An electron in a layer with image forces, an electric field and a magnetic field: Temple and Lehmann bounds

In effective atomic units, H = −½ d²/dz² + 0.25/z − 0.02z + 0.00125z² acts in the 1D continuum region 0 < z < 10, with ψ = 0 on both walls. The 1/z term is the repulsion from an image charge. The electric force is 0.02, towards the right wall. A magnetic field B = 0.05 lies in the plane of the walls, and the momentum along them centres its parabola at z = 0. Enclose E, the lowest level.

Bounds, including intermediate ones, are rounded outwards (lower ones down, upper ones up). Gaps and percentages come from the printed numbers.

If E < ρ ≤ E₂, the second level, then (H − E)(H − ρ) ≥ 0. That gives Temple's E ≥ ⟨H⟩ − variance/(ρ − ⟨H⟩) whenever ⟨H⟩ < ρ. Since 0.25/z − 0.02z + 0.00125z² ≥ −0.0511, and the second level without it is at least 0.1973, E₂ ≥ 0.1462. Rounding down, take ρ = 0.14.

Put z = 10x and write ψ = f(x). On 0 < x < 1,
  Hf = [−x f″ + (5 − 40x² + 25x³)f]/(200x).
The measure is dx, and f needs f(0) = 0 and f(1) = 0. The first three basis functions are
  f₁ = x − x²,  Hf₁ = 7/200 − (1/40)x − (1/5)x² + (13/40)x³ − (1/8)x⁴
  f₂ = x² − x³,  Hf₂ = −1/100 + (11/200)x − (1/40)x² − (1/5)x³ + (13/40)x⁴ − (1/8)x⁵
  f₃ = x³ − x⁴,  Hf₃ = −(3/100)x + (17/200)x² − (1/40)x³ − (1/5)x⁴ + (13/40)x⁵ − (1/8)x⁶
i, j | ⟨fᵢ, fⱼ⟩ | ⟨fᵢ, Hfⱼ⟩ | ⟨Hfᵢ, Hfⱼ⟩
1, 1 | 1/30 | 9/5600 | 2683/10080000
1, 2 | 1/60 | 17/33600 | −191/20160000
2, 2 | 1/105 | 7/18000 | 1889/36960000
1, 3 | 1/105 | 1/4500 | 3/1760000
2, 3 | 1/168 | 7/24000 | 433/7392000
3, 3 | 1/252 | 169/616000 | 601369/7207200000

Alone, f₁ has ⟨H⟩ = 27/560 ≈ 0.0482 and variance 0.005661. Subtracting 0.005661/0.0918 ≈ 0.0617 gives E ≥ −0.0135.
The 2×2 secular equation 672000ε² − 193120ε + 6249 = 0 has roots 0.037165 and 0.25022 (rounded up), so E ≤ 0.037165. Lehmann's vector, which maximizes the Temple bound, is near
  f = f₁ + 2f₂ = x + x² − 2x³,
  Hf = 3/200 + (17/200)x − (1/4)x² − (3/40)x³ + (21/40)x⁴ − (1/4)x⁵,
with ⟨H⟩ = 1307/34800 ≈ 0.03756 and variance 0.0017229. Subtracting 0.0017229/0.10244 ≈ 0.01682 gives E ≥ 0.0207.
The 3×3 secular equation ε³ − 0.853712ε² + 0.164681ε − 0.00484625 ≈ 0 has roots 0.035791, 0.23052 and 0.58741 (rounded up), so E ≤ 0.035791. Lehmann's vector is near
  f = f₁ + 5f₂ − 3f₃ = x + 4x² − 8x³ + 3x⁴,
  Hf = −3/200 + (17/50)x − (29/50)x² − (3/5)x³ + (21/10)x⁴ − (8/5)x⁵ + (3/8)x⁶,
with ⟨H⟩ = 48647/1320000 ≈ 0.03685 and variance 4.5867e-4. Subtracting 4.5867e-4/0.10315 ≈ 0.00445 gives E ≥ 0.03240.

More polynomials close the gap, which is given relative to Δ = E₂ − E ≈ 0.175:
functions | Ritz upper | Temple with Ritz's vector | Lehmann lower | gap/Δ | seconds
1 | 0.049 | −0.014 | −0.014 | 0.36 | 0.001
2 | 0.038 | 0.020 | 0.021 | 0.097 | 0.003
3 | 0.0358 | 0.0285 | 0.0328 | 0.017 | 0.004
4 | 0.03535 | 0.03505 | 0.03520 | 8.6e-4 | 0.004
6 | 0.03533292 | 0.03533162 | 0.03533241 | 2.9e-6 | 0.008
8 | 0.0353329050 | 0.0353328964 | 0.0353329020 | 1.7e-8 | 0.01

The lower bound that each floor gives, with three functions (the last is min Hψ/ψ for a polynomial with one node):
floor | ρ | Lehmann
potential's minimum | 0.1462 | 0.03309
local energy | 0.21 | 0.03485
At ρ = 0.14, raising the lower bound from 0.0328 to 0.0353329020 closes 84% of the 3-function gap.

Local-energy bounds on the same level as the outer wall moves:
outer wall's z | lower | upper
7 | 0.12553 | 0.12554
9 | 0.05699 | 0.05700
10 | 0.03533 | 0.03534
13 | −0.00288 | −0.00287
The level crosses zero between z = 10 and 13.